Sharing the field among bonds: the XYZ model in a field on an infinite decorated chain of three sites per cell

Each site has a spin ½ with Pauli matrices X, Y, Z, and a string is a product of these. H is the sum of h over all shifts of the site numbers by multiples of 3. Enclose the ground-state energy per cell, e₀, for
  (a) h = −5X₁X₂ − 2Y₁Y₂ − Z₁Z₂ − 4X₁X₃ − Y₁Y₃ − 3X₁X₄ + Z₁Z₄ − 4X₃X₆ − Y₃Y₆ − 8Z₁ − 2Z₂ − 6Z₃
  (b) h = −5X₁X₂ − Y₁Y₂ − Z₁Z₂ + 3X₁X₃ + Y₁Y₃ − 5X₁X₄ − Y₁Y₄ − 3X₃X₆ − Y₃Y₆ − Z₃Z₆ − 4Z₁ − 4Z₂ − Z₃
  (c) h = −3X₁X₂ + Y₁Y₂ + Z₁Z₂ + 3X₁X₃ + Y₁Y₃ − Z₁Z₃ − 3X₁X₄ + Y₁Y₄ + Z₁Z₄ − 3X₃X₆ − Y₃Y₆ − Z₃Z₆ − 6Z₁ − 6Z₂ − 4Z₃
  (d) h = −3X₁X₂ − Y₁Y₂ + 2X₁X₃ + 2Z₁Z₃ + 3X₁X₄ + 2X₃X₆ + Y₃Y₆ − 2Z₁ − 2Z₂ − 6Z₃

Bounds are rounded outwards (lower ones down, upper ones up). Percentages come from the rounded numbers as printed.

(a) Giving each term its own lowest eigenvalue, e₀ ≥ −38. On one bond, ZZ = q = ±1 is conserved, so YY = −qXX and the second Z is q times the first. That leaves two anticommuting strings, so xXX + yYY + zZZ with fields −b and −b′ has the lowest level qz − √((x − qy)² + (b + qb′)²), listed below for q = 1 and then −1. Each site's field may be divided among its bonds so as to raise the total. Split h, up to shifts, into the left sides of
  −5X₁X₂ − 2Y₁Y₂ − Z₁Z₂ − 2Z₁ − 2Z₂ ≥ min(−1 − √(3² + 4²), 1 − √(7² + 0²)) = −6
  −4X₁X₃ − Y₁Y₃ − 2Z₁ − 2Z₃ ≥ min(−√(3² + 4²), −√(5² + 0²)) = −5
  −3X₁X₄ + Z₁Z₄ − 2Z₁ − 2Z₄ ≥ min(1 − √(3² + 4²), −1 − √(3² + 0²)) = −4
  −4X₃X₆ − Y₃Y₆ − 2Z₃ − 2Z₆ ≥ −5
So e₀ ≥ −20.

Both values of q tie on every bond, as these fields are tuned to make a product state exact. With ⟨Z⟩ = 1/2 and ⟨X⟩ = √3/2 on every site, ⟨h⟩ = −16·(3/4) − 16·(1/2) = −20. The bounds meet, so e₀ = −20.

(b) Term by term, e₀ ≥ −31. Split h, up to shifts, into the left sides of
  −5X₁X₂ − Y₁Y₂ − Z₁Z₂ + (1/2)Z₁ − 4Z₂ ≥ min(−1 − √(4² + (7/2)²), 1 − √(6² + (9/2)²)) = −13/2
  3X₁X₃ + Y₁Y₃ − Z₁ − Z₃ ≥ min(−√(2² + 2²), −√(4² + 0²)) = −4
  −5X₁X₄ − Y₁Y₄ − 2Z₁ − (3/2)Z₄ ≥ min(−√(4² + (7/2)²), −√(6² + (1/2)²)) = −√145/2
  −3X₃X₆ − Y₃Y₆ − Z₃Z₆ ≥ min(−1 − √(2² + 0²), 1 − √(4² + 0²)) = −3
So e₀ ≥ −27/2 − √145/2 ≥ −19.5208.

For an upper bound, take these blocks side by side (unnormalized, with Z = 1 on ↑), repeated every three sites:
  4|↑⟩ + 3|↓⟩ on site 1, with ⟨X₁⟩ = 24/25, ⟨Y₁⟩ = 0, ⟨Z₁⟩ = 7/25
  2|↑⟩ + |↓⟩ on site 2, with ⟨X₂⟩ = 4/5, ⟨Y₂⟩ = 0, ⟨Z₂⟩ = 3/5
  6|↑⟩ − 5|↓⟩ on site 3, with ⟨X₃⟩ = −60/61, ⟨Y₃⟩ = 0, ⟨Z₃⟩ = 11/61
A term's mean is the product of its parts' means in the blocks. This gives ⟨h⟩ = −5·(24/25)·(4/5) − (7/25)·(3/5) + 3·(24/25)·(−60/61) − 5·(24/25)·(24/25) − 3·(−60/61)·(−60/61) − (11/61)·(11/61) − 4·(7/25) − 4·(3/5) − 11/61 ≤ −18.0840.

Hence −19.5208 ≤ e₀ ≤ −18.0840, a gap of 7.9% of the trial energy's depth below the spectrum's mean (at 0). A ring of 12 sites gives −18.153 (uncertified).

(c) Term by term, e₀ ≥ −36. Split h, up to shifts, into the left sides of
  −3X₁X₂ + Y₁Y₂ + Z₁Z₂ − Z₁ − 6Z₂ ≥ min(1 − √(4² + 7²), −1 − √(2² + 5²)) = 1 − √65
  3X₁X₃ + Y₁Y₃ − Z₁Z₃ − 2Z₃ ≥ min(−1 − √(2² + 2²), 1 − √(4² + 2²)) = −1 − 2√2
  −3X₁X₄ + Y₁Y₄ + Z₁Z₄ − 3Z₁ − 2Z₄ ≥ min(1 − √(4² + 5²), −1 − √(2² + 1²)) = 1 − √41
  −3X₃X₆ − Y₃Y₆ − Z₃Z₆ − Z₃ − Z₆ ≥ min(−1 − √(2² + 2²), 1 − √(4² + 0²)) = −1 − 2√2
So e₀ ≥ −4√2 − √41 − √65 ≥ −20.1223.

For an upper bound, take these blocks side by side, repeated every three sites:
  5|↑↑⟩ + |↑↓⟩ + 3|↓↑⟩ + |↓↓⟩ on sites 1 and 2, with ⟨X₁⟩ = ⟨Z₂⟩ = 8/9, ⟨Y₁⟩ = 0, ⟨Z₁⟩ = ⟨X₁X₂⟩ = ⟨Z₁Z₂⟩ = 4/9, ⟨Y₁Y₂⟩ = −1/9
  2|↑⟩ − |↓⟩ on site 3, with ⟨X₃⟩ = −4/5, ⟨Y₃⟩ = 0, ⟨Z₃⟩ = 3/5
This gives ⟨h⟩ = −3·(4/9) − 1/9 + 4/9 + 3·(8/9)·(−4/5) − (4/9)·(3/5) − 3·(8/9)·(8/9) + (4/9)·(4/9) − 3·(−4/5)·(−4/5) − (3/5)·(3/5) − 6·(4/9) − 6·(8/9) − 4·(3/5) ≤ −18.2528.

Hence −20.1223 ≤ e₀ ≤ −18.2528, a gap of 10% of the trial energy's depth below the spectrum's mean (at 0). A ring of 12 sites gives −18.487.

(d) Term by term, e₀ ≥ −24. Split h, up to shifts, into the left sides of
  −3X₁X₂ − Y₁Y₂ − (1/2)Z₁ − 2Z₂ ≥ min(−√(2² + (5/2)²), −√(4² + (3/2)²)) = −√73/2
  2X₁X₃ + 2Z₁Z₃ − (5/2)Z₁ − 3Z₃ ≥ min(2 − √(2² + (11/2)²), −2 − √(2² + (1/2)²)) = −2 − √17/2
  3X₁X₄ + Z₄ ≥ min(−√(3² + 1²), −√(3² + 1²)) = −√10
  2X₃X₆ + Y₃Y₆ − (3/2)Z₃ − (3/2)Z₆ ≥ min(−√(1² + 3²), −√(3² + 0²)) = −√10
So e₀ ≥ −2 − 2√10 − √17/2 − √73/2 ≥ −14.6582.

For an upper bound, start from the uniform mixture with X₁X₂ = Z₃ = 1, X₁X₄ = −1, repeated every three sites. With c = cos θ and s = sin θ, U = exp(iθG/2) has U†PU = cP + i·sPG if P anticommutes with G. Apply U, with all its repeats, in turn for
  G = X₁Y₃, c₁ = 4/5, s₁ = 3/5
  G = X₁Y₂, c₂ = 4/5, s₂ = 3/5
Only products of the fixed strings have nonzero means in the starting state, so ⟨X₁X₂⟩ = c₂ = 4/5, ⟨Y₁Y₂⟩ = ⟨Z₁Z₃⟩ = ⟨Y₃Y₆⟩ = ⟨Z₁⟩ = 0, ⟨X₁X₃⟩ = −s₁ = −3/5, ⟨X₁X₄⟩ = −1, ⟨X₃X₆⟩ = −s₁² = −9/25, ⟨Z₂⟩ = s₂ = 3/5, ⟨Z₃⟩ = c₁ = 4/5. This gives ⟨h⟩ = −3·(4/5) + 2·(−3/5) + 3·(−1) + 2·(−9/25) − 2·(3/5) − 6·(4/5) = −13.32.

Hence −14.6582 ≤ e₀ ≤ −13.32, a gap of 10% of the trial energy's depth below the spectrum's mean (at 0). A ring of 12 sites gives −13.444.